An infinite checkered ladder of SnC, with a cell of 8.2 bohr and model ions

The chain runs along x with period a = 8.2 bohr, and each cell holds Sn at (0, 2.05, 0), (1/2, −2.05, 0) and C at (0, −2.05, 0), (1/2, 2.05, 0), given as (x/a, y, z) with y and z in bohr. The atoms are clamped model ions, with Z = 4, r_c = 1.1 for Sn, and Z = 4, r_c = 0.74 for C. They repel as point charges, and attract an electron by −Z[erf(2r/r_c + 2) + erf(2r/r_c − 2)]/2r. Electrons, N = 16 per cell, move in all of three-dimensional space with kinetic energy p²/2 and repulsion 1/r (atomic units). Bound the ground-state energy per cell, e, in the limit of long periodic supercells. Then do the same for a second geometry (alternating linear chain), with N = 8. That chain runs along x with period a = 7.8 bohr, and each cell holds Sn at (0, 0, 0) and C at (1/2, 0, 0), given as (x/a, y, z) with y and z in bohr.

Bounds are rounded outwards (lower ones down, upper ones up). Gaps, percentages and bounds on energy differences come from the printed numbers.

From below. Replace the repulsion by erf(r/s)/r with s = 1.7, which is smaller and has a positive Fourier transform. Its energy then lies above its tangent at any reference charge (Onsager). Neutralize each ion by Gaussian clouds ∝ exp(−r²/w²), with the charges Sn 4 (w = 2.3); C 4 (w = 1.6). The electrons become independent, and a cloud of charge q adds q erf(r/√(w² + s²))/r to its ion's potential, which makes it short-ranged:

r | 0.5 | 1 | 2 | 3 | 5
Sn | 1.1 | −0.078 | −0.62 | −0.18 | −0.011
C | 0.47 | −1.5 | −0.45 | −0.092 | −0.0020

The constants per cell are −N/(s√π) = −5.310 for the electrons' self-energy, −11.298 for the clouds', and 1.968 from the leftover repulsions Σqq′ erfc(d/√(w² + w′² + s²))/d between sites at distance d. They come from these pairs, at unrounded d:

pair | d | number per cell | energy
Sn–C | 4.100 | 6 | 1.799
Sn–Sn | 5.798 | 2 | 0.141
C–C | 5.798 | 2 | 0.021
Sn–Sn | 8.200 | 2 | 0.006
others | – | – | 0.0007

Neumann walls can only lower the levels, so cut space at a centred tube of cross-section 16 × 12. Outside it the potential exceeds −0.0044, so nothing there lies below the Fermi level, −0.0759. Each screened ion's potential is negative from the walls on, so adding its mirror images lowers the potential inside and makes it periodic. Those bands are certified with 4438 cosine and plane waves, where a Schur complement for the others costs 0.0086, and on 16 k-points, where concavity in k costs 0.0046. With both allowances they sum to at least −5.149, and the occupied ones, with all but the farthest waves' part of that complement, are:

band | parity | near k = 0 | sampled range | electrons | energy
1 | even in z | −0.681 | −0.681 to −0.639 | 2 | −1.329
2 | even in z | −0.587 | −0.629 to −0.587 | 2 | −1.206
3 | even in z | −0.327 | −0.383 to −0.327 | 2 | −0.730
4 | even in z | −0.276 | −0.364 to −0.253 | 2 | −0.613
5 | even in z | −0.237 | −0.250 to −0.151 | 2 | −0.395
6 | even in z | −0.200 | −0.201 to −0.128 | 2 | −0.336
7 | odd in z | −0.192 | −0.192 to −0.133 | 2 | −0.339
8 | even in z | −0.131 | −0.131 to −0.007 | 0.75 | −0.080
9 | odd in z | −0.077 | −0.117 to −0.072 | 1.25 | −0.113
The energies total −5.141. Concavity, the farthest waves and rounding take off another 0.008.

From above. Take Bloch orbitals that vanish on the walls (3908 waves, periodic parts frozen around each of 6 k-points). Confining the electric field to the tube can only raise its energy (Thomson), which bounds the electrostatics by an Ewald sum over mirror images, whose cores only repel. The freezing damps exchange at separation r by no more than a factor 1 − (r/27)², and what lies beyond is negative and dropped.

trial state | kinetic | ions and Hartree ≤ | exchange ≤ | e ≤ | time
unpolarized | 6.311 | −17.630 | −4.144 | −15.46 | 8 s

The lower bound depends on the clouds as follows, each with its own s. The sums list the three constants in the order above, and gaps are relative to the trial state's exchange energy.

clouds | s | constants + bands | e ≥ | gap to −15.46, over 4.144 | time
points (w = 0) | 2.4 | −3.761 − 15.045 + 0.374 − 3.693 | −22.13 | 161% | 12 s
Sn 4 (w = 2.3); C 4 (w = 1.6) | 1.7 | −5.310 − 11.298 + 1.968 − 5.149 | −19.79 | 104% | 13 s

At fixed clouds, s trades two losses, measured here in the best trial state: the dropped repulsion erfc(r/s)/r, mirror images included, and the energy of the density's fluctuations about its mean.

s | dropped repulsion | fluctuations | constants + bands | e ≥
0.77 | 0.375 | 7.90 | −11.723 − 12.955 + 1.160 − 1.230 | −24.75
1.2 | 0.938 | 4.04 | −7.523 − 12.256 + 1.448 − 2.408 | −20.74
1.7 | 1.92 | 2.24 | −5.310 − 11.298 + 1.968 − 5.149 | −19.79
2.1 | 2.92 | 1.53 | −4.299 − 10.511 + 2.533 − 8.052 | −20.33
2.5 | 4.07 | 1.10 | −3.611 − 9.755 + 3.229 − 11.286 | −21.43

The walls can also be moved in. The spreads are the electrons' uncertified rms y and z.

tube | potential outside ≥ | e ≥ (Neumann) | spread | e ≤ (Dirichlet) | spread
11 × 7 | −0.27 | −20.78 | some at the floor | −14.79 | 2.36, 1.23
14 × 10 | −0.026 | −19.83 | 2.37, 1.41 | −15.40 | 2.47, 1.38
16 × 12 | −0.0044 | −19.79 | 2.35, 1.39 | −15.46 | 2.49, 1.43

So −19.79 ≤ e ≤ −15.46, a gap of 0.271 per electron. Per cell it is 104% of the trial exchange energy and 28% of the upper bound's size. Narrowing the tube to 11 × 7 costs 0.99 below and 0.67 above, and there the proved floor outside, which is not sharp, limits the Fermi level. At s = 1.7 the two losses make up 44.3% and 51.7% of the gap, and the band sum's allowances 0.3%, which leaves 3.7% for the rest.

The second chain. With s = 1.8 and the clouds Sn 4 (w = 2.4); C 4 (w = 1.6), the pair terms include 0.860 from 2 Sn–C at 3.900 and 0.008 from 1 Sn–Sn at 7.800. In a tube of 12 × 12, the floor outside is −0.0035 and the bands fill to −0.124:

band | parity | near k = 0 | sampled range | electrons | energy
1 | even in y, even in z | −0.657 | −0.657 to −0.641 | 2 | −1.298
2 | even in y, even in z | −0.301 | −0.416 to −0.301 | 2 | −0.733
3 | even in y, even in z | −0.196 | −0.196 to 0.047 | 0.7 | −0.122
4 | even in y, odd in z | −0.165 | −0.165 to −0.110 | 1.65 | −0.246
5 | odd in y, even in z | −0.165 | −0.165 to −0.110 | 1.65 | −0.246
The energies total −2.645. Concavity, the farthest waves and rounding take off another 0.003.

trial state | kinetic | ions and Hartree ≤ | exchange ≤ | e ≤ | time
unpolarized | 2.996 | −8.706 | −1.973 | −7.68 | 3 s

clouds | s | constants + bands | e ≥ | gap to −7.68, over 1.973 | time
points (w = 0) | 2.5 | −1.805 − 7.222 + 0.225 − 2.064 | −10.87 | 162% | 7 s
Sn 4 (w = 2.4); C 4 (w = 1.6) | 1.8 | −2.508 − 5.472 + 0.868 − 2.648 | −9.76 | 105% | 4 s
Sn 2.2 (w = 2.2) + 1.8 (w = 2.7); C 4 (w = 1.6) | 1.8 | −2.508 − 5.455 + 0.891 − 2.687 | −9.76 | 105% | 4 s

s | dropped repulsion | fluctuations | constants + bands | e ≥
0.81 | 0.185 | 3.76 | −5.572 − 6.343 + 0.542 − 0.674 | −12.05
1.3 | 0.481 | 1.84 | −3.472 − 5.943 + 0.672 − 1.380 | −10.13
1.8 | 0.911 | 1.06 | −2.508 − 5.472 + 0.868 − 2.648 | −9.76
2.2 | 1.32 | 0.740 | −2.052 − 5.092 + 1.068 − 3.887 | −9.97
2.7 | 1.89 | 0.505 | −1.672 − 4.644 + 1.361 − 5.539 | −10.50

tube | potential outside ≥ | e ≥ (Neumann) | spread | e ≤ (Dirichlet) | spread
7 × 7 | −0.16 | −10.08 | 1.44, 1.44 | −7.21 | 1.23, 1.23
10 × 10 | −0.018 | −9.79 | 1.44, 1.44 | −7.64 | 1.45, 1.37
12 × 12 | −0.0035 | −9.76 | 1.41, 1.41 | −7.68 | 1.41, 1.50

So −9.76 ≤ e ≤ −7.68, a gap of 0.260 per electron. Per formula unit (2 in the first cell and 1 in the second), the second energy minus the first lies between −2.03 and 2.22, though the upper bounds alone differ by 0.05.